Interstitial ordering on the stacked triangular lattice, with V₁, V₂, V₃, V₃′ and V₄

The infinite stacked triangular lattice consists of the integer points (x, y, z), with metric R² = x² + xy + y² + 2z². Each site has an occupation n = 0 or 1, and H = Σ V nᵢnⱼ, counting each pair once, with couplings labelled by symmetry class. The particles model guest atoms in the galleries of a layered host, ignoring any lower symmetry of the host.

class | R² | example | pairs per site
1 | 1 | (0,0,0) to (1,0,0) | 3
2 | 2 | (0,0,0) to (0,0,1) | 1
3 | 3 | (0,0,0) to (1,0,1), Δz = ±1 | 6
3′ | 3 | (0,0,0) to (1,1,0), Δz = 0 | 3
4 | 4 | (0,0,0) to (2,0,0) | 3

Bound the least energy per site E₀ at each filling θ from 0 to 1/2, for (V₁, V₂, V₃, V₃′, V₄) = (4, 1, 2, −3, −3), (4, −2, 1, 1, 1) and (10, 3, 2, 2, −3).

With spatial averages θ = ⟨n⟩ and P = ⟨nᵢnⱼ⟩, the energy per site is E = 3V₁P₁ + V₂P₂ + 6V₃P₃ + 3V₃′P₃′ + 3V₄P₄. An inequality that holds in every state of a small cluster can be averaged over all the cluster's symmetry images. That makes it a linear constraint on these moments in any configuration, periodic or not. Below, a, b, c, … are the values on a cluster's sites, in order, and brackets give the classes of their pairs. Coexisting domains of two structures attain the chord between their points (θ, E). Kanamori's method proves a chord to be E₀ by writing E minus the chord as a sum of nonnegative terms.

For (4, 1, 2, −3, −3), E = 12P₁ + P₂ + 12P₃ − 9P₃′ − 9P₄. A search of periodic cells suggests these structures, with moments (θ, P₁, P₂, P₃, P₃′, P₄):
I: the empty lattice; (0, 0, 0, 0, 0, 0); E = 0
II: particles only where 2x − 2y + 3z ≡ 0 mod 6 (6-site cell); (1/6, 0, 0, 0, 1/6, 0); E = −3/2
III: particles only where x − y ≡ 0 mod 3 (3-site cell); (1/3, 0, 1/3, 0, 1/3, 0); E = −8/3
IV: particles only where z ≡ 0 mod 2 (2-site cell); (1/2, 1/2, 0, 0, 1/2, 1/2); E = −3

On the right triangle a (0,0,0), b (2,0,0), c (0,1,0) [ac in class 1; bc in 3′; ab in 4], the integer N = a−b+c has ⟨N⟩ = θ and ⟨N²⟩ = 3θ + 2P₁ − 2P₃′ − 2P₄, so N(N−1) ≥ 0 gives L₁ = θ + P₁ − P₃′ − P₄ ≥ 0.
Chord I–II is exact, as E + 9θ = 9L₁ + 3P₁ + P₂ + 12P₃ ≥ 0.
On the 6-site cluster a (0,0,0), b (1,0,0), c (0,1,0), d (0,0,1), e (1,0,1), f (0,1,1) [ab, ac, bc, de, df, ef in 1; ad, be, cf in 2; ae, af, bd, bf, cd, ce in 3], N = a+b+c+d+e+f has ⟨N⟩ = 6θ and ⟨N²⟩ = 6θ + 12P₁ + 6P₂ + 12P₃, so (N−1)(N−2) ≥ 0 gives L₂ = 1 − 6θ + 6P₁ + 3P₂ + 6P₃ ≥ 0.
Chord II–III is exact, as E − (−7θ − 1/3) = 9L₁ + (1/3)L₂ + P₁ + 10P₃ ≥ 0.
On (0,0,0), (1,0,0), (0,0,1) [ab in 1; ac in 2; bc in 3], (b+c−a)(b+c−a−1) ≥ 0 gives L₃ = θ − P₁ − P₂ + P₃ ≥ 0.
On the tetrahedron a (0,0,0), b (0,1,0), c (0,0,1), d (1,0,1) [ab, cd in 1; ac in 2; ad, bc, bd in 3], N = a+b+c+d has ⟨N⟩ = 4θ and ⟨N²⟩ = 4θ + 4P₁ + 2P₂ + 6P₃, so (N−1)(N−2) ≥ 0 gives L₄ = 1 − 4θ + 2P₁ + P₂ + 3P₃ ≥ 0.
Chord III–IV is exact, as E − (−2θ − 2) = 9L₁ + L₃ + 2L₄ + 5P₃ ≥ 0.

So at chemical potential μ the ground state has θ = 1/6 for −9 < μ < −7 and θ = 1/3 for −7 < μ < −2. A linear program at fixed θ also bounds E₀, starting from the range that the one-site moment leaves each term alone (Fréchet's inequalities). The table gives its bound at the θ of II, III and IV as larger clusters are admitted, and the worst gap there, relative to the 19/4 by which IV beats a random arrangement with the same θ, which has E = 7/4.

θ | 1/6 | 1/3 | 1/2 | gap
each term alone (Fréchet) | −3 | −6 | −9 | 126%
plus L on ≤ 3 sites | −3/2 | −3 | −9/2 | 32%
plus L on ≤ 4 sites | −3/2 | −8/3 | −3 | 0
plus L on ≤ 6 sites | −3/2 | −8/3 | −3 | 0

For (4, −2, 1, 1, 1), E = 12P₁ − 2P₂ + 6P₃ + 3P₃′ + 3P₄. The candidates are:
I: θ = 0, E = 0
V: particles only where 2x − y ≡ 0 mod 7 (7-site cell); (1/7, 0, 1/7, 0, 0, 0); E = −2/7
VI: particles only where x − y ≡ 0 mod 5 (5-site cell); (1/5, 0, 1/5, 0, 1/15, 0); E = −1/5
III: θ = 1/3, E = 1/3
VII: particles only where x − y ≡ 0, 1 mod 4 (4-site cell); (1/2, 1/6, 1/2, 1/6, 1/3, 1/6); E = 7/2

Chord I–V is exact, as E + 2θ = 2L₃ + 14P₁ + 4P₃ + 3P₃′ + 3P₄ ≥ 0.
On a (1,0,0), b (2,0,0), c (0,1,0), d (2,1,0), e (0,2,0), f (1,2,0), g (1,1,1) [ab, ac, bd, ce, df, ef in 1; ag, bg, cg, dg, eg, fg in 3; ad, ae, bc, bf, cf, de in 3′; af, be, cd in 4], N = a+b+c+d+e+f+g has ⟨N⟩ = 7θ and ⟨N²⟩ = 7θ + 12P₁ + 12P₃ + 12P₃′ + 6P₄, so (N−1)(N−2) ≥ 0 gives L₅ = 1 − 7θ + 6P₁ + 6P₃ + 6P₃′ + 3P₄ ≥ 0.
Chord V–VI is exact, as E − ((3/2)θ − 1/2) = 2L₃ + (1/2)L₅ + 11P₁ + P₃ + (3/2)P₄ ≥ 0.
On a (0,0,0), b (1,0,0), c (2,0,0), d (0,1,0), e (1,1,0), f (0,2,0) [ab, ad, bc, bd, be, ce, de, df, ef in 1; ae, bf, cd in 3′; ac, af, cf in 4], N = a+b+c+d+e+f has ⟨N⟩ = 6θ and ⟨N²⟩ = 6θ + 18P₁ + 6P₃′ + 6P₄, so (N−1)(N−2) ≥ 0 gives L₆ = 1 − 6θ + 9P₁ + 3P₃′ + 3P₄ ≥ 0.
Chord VI–III is exact, as E − (4θ − 1) = 2L₃ + L₆ + 5P₁ + 4P₃ ≥ 0.
On (0,0,0), (0,0,1) [in class 2], L₇ = ⟨b(1−a)⟩ = θ − P₂ ≥ 0.
On (0,0,0), (0,1,0), (1,0,1) [ab in 1; ac, bc in 3], (a+b+c−1)(a+b+c−2) ≥ 0 gives L₈ = 1 − 3θ + P₁ + 2P₃ ≥ 0.
On the sites of L₆, N = a+b+c+d+e+f has ⟨N⟩ = 6θ and ⟨N²⟩ = 6θ + 18P₁ + 6P₃′ + 6P₄, so (N−2)(N−3) ≥ 0 gives L₉ = 1 − 4θ + 3P₁ + P₃′ + P₄ ≥ 0.
Chord III–VII is exact, as E − (19θ − 6) = 2L₇ + 3L₈ + 3L₉ ≥ 0.
So θ = 1/7 for −2 < μ < 3/2, θ = 1/5 for 3/2 < μ < 4 and θ = 1/3 for 4 < μ < 19.

For (10, 3, 2, 2, −3), E = 30P₁ + 3P₂ + 12P₃ + 6P₃′ − 9P₄. The candidates are:
I: θ = 0, E = 0
VIII: particles only at (0,0,0), with periods (2,0,0), (0,2,0), (0,0,2) (8-site cell); (1/8, 0, 0, 0, 0, 1/8); E = −9/8
IX: particles only at (0,0,0), with periods (0,0,1), (2,0,0), (0,2,0) (4-site cell); (1/4, 0, 1/4, 0, 0, 1/4); E = −3/2
X: particles only at (0,0,0), (1,0,0), (0,0,1), with periods (2,0,0), (0,2,0), (0,0,2) (8-site cell); (3/8, 1/12, 1/4, 1/12, 1/12, 3/8); E = 11/8
XI: particles only where y ≡ 0 mod 2 (2-site cell); (1/2, 1/6, 1/2, 1/6, 1/6, 1/2); E = 5

Chord I–VIII is exact, as E + 9θ = 9L₁ + 21P₁ + 3P₂ + 12P₃ + 15P₃′ ≥ 0.
On a (0,0,0), b (1,0,0), c (2,0,0), d (0,1,0), e (1,1,0), f (1,−1,1), g (0,0,1), k (1,0,1), l (0,1,1) [ab, ad, bc, bd, be, ce, de, fg, fk, gk, gl, kl in 1; ag, bk, dl in 2; af, ak, al, bf, bg, bl, ck, dg, dk, ek, el in 3; ae, cd, fl in 3′; ac in 4; cf, cl, df, eg in a further class 5, with R² = 5; cg, ef in a further class 6, with R² = 6], N = 2a+b−c+d+e+f+g+k+l has ⟨N⟩ = 8θ and ⟨N²⟩ = 12θ + 20P₁ + 8P₂ + 24P₃ + 4P₃′ − 4P₄, so (N−1)(N−2) ≥ 0 gives L₁₀ = 1 − 6θ + 10P₁ + 4P₂ + 12P₃ + 2P₃′ − 2P₄ ≥ 0.
Chord VIII–IX is exact, as E − (−3θ − 3/4) = (15/2)L₁ + (3/4)L₁₀ + 15P₁ + 3P₃ + 12P₃′ ≥ 0.
On (0,0,0), (2,0,0) [in class 4], L₁₁ = ⟨b(1−a)⟩ = θ − P₄ ≥ 0.
On the regular tetrahedron a (1,−1,0), b (−1,0,0), c (0,1,0), d (0,0,1) [ad, bd, cd in 3; ab, ac, bc in 3′], N = a+b+c+d has ⟨N⟩ = 4θ and ⟨N²⟩ = 4θ + 6P₃ + 6P₃′, so (N−1)(N−2) ≥ 0 gives L₁₂ = 1 − 4θ + 3P₃ + 3P₃′ ≥ 0.
On the rhombus a (0,0,0), b (1,0,0), c (0,1,0), d (1,1,0) [ab, ac, bc, bd, cd in 1; ad in 3′], N = a+b+c+d has ⟨N⟩ = 4θ and ⟨N²⟩ = 4θ + 10P₁ + 2P₃′, so (N−1)(N−2) ≥ 0 gives L₁₃ = 1 − 4θ + 5P₁ + P₃′ ≥ 0.
On the sites of L₁₀, N = 2a+b−c+d+e+f+g+k+l has ⟨N⟩ = 8θ and ⟨N²⟩ = 12θ + 20P₁ + 8P₂ + 24P₃ + 4P₃′ − 4P₄, so (N−2)(N−3) ≥ 0 gives L₁₄ = 3 − 14θ + 10P₁ + 4P₂ + 12P₃ + 2P₃′ − 2P₄ ≥ 0.
Chord IX–X is exact, as E − (23θ − 29/4) = (5/2)L₁ + 5L₁₁ + L₁₂ + 4L₁₃ + (3/4)L₁₄ ≥ 0.
On the sites of L₁₀, N = 2a+b−c+d+e+f+g+k+l has ⟨N⟩ = 8θ and ⟨N²⟩ = 12θ + 20P₁ + 8P₂ + 24P₃ + 4P₃′ − 4P₄, so (N−3)(N−4) ≥ 0 gives L₁₅ = 3 − 11θ + 5P₁ + 2P₂ + 6P₃ + P₃′ − P₄ ≥ 0.
Chord X–XI is exact, as E − (29θ − 19/2) = (5/2)L₁ + 5L₁₁ + L₁₂ + 4L₁₃ + (3/2)L₁₅ ≥ 0.
So θ = 1/8 for −9 < μ < −3, θ = 1/4 for −3 < μ < 23 and θ = 3/8 for 23 < μ < 29. At θ = 1/2 the linear program's bound, with Fréchet's inequalities always kept, drops from 5 to 4 without L₁₃ and 17/4 without L₁₅. No other single L matters there.

The searches whose results were kept took 0.1 s, with candidate clusters and inequalities already listed.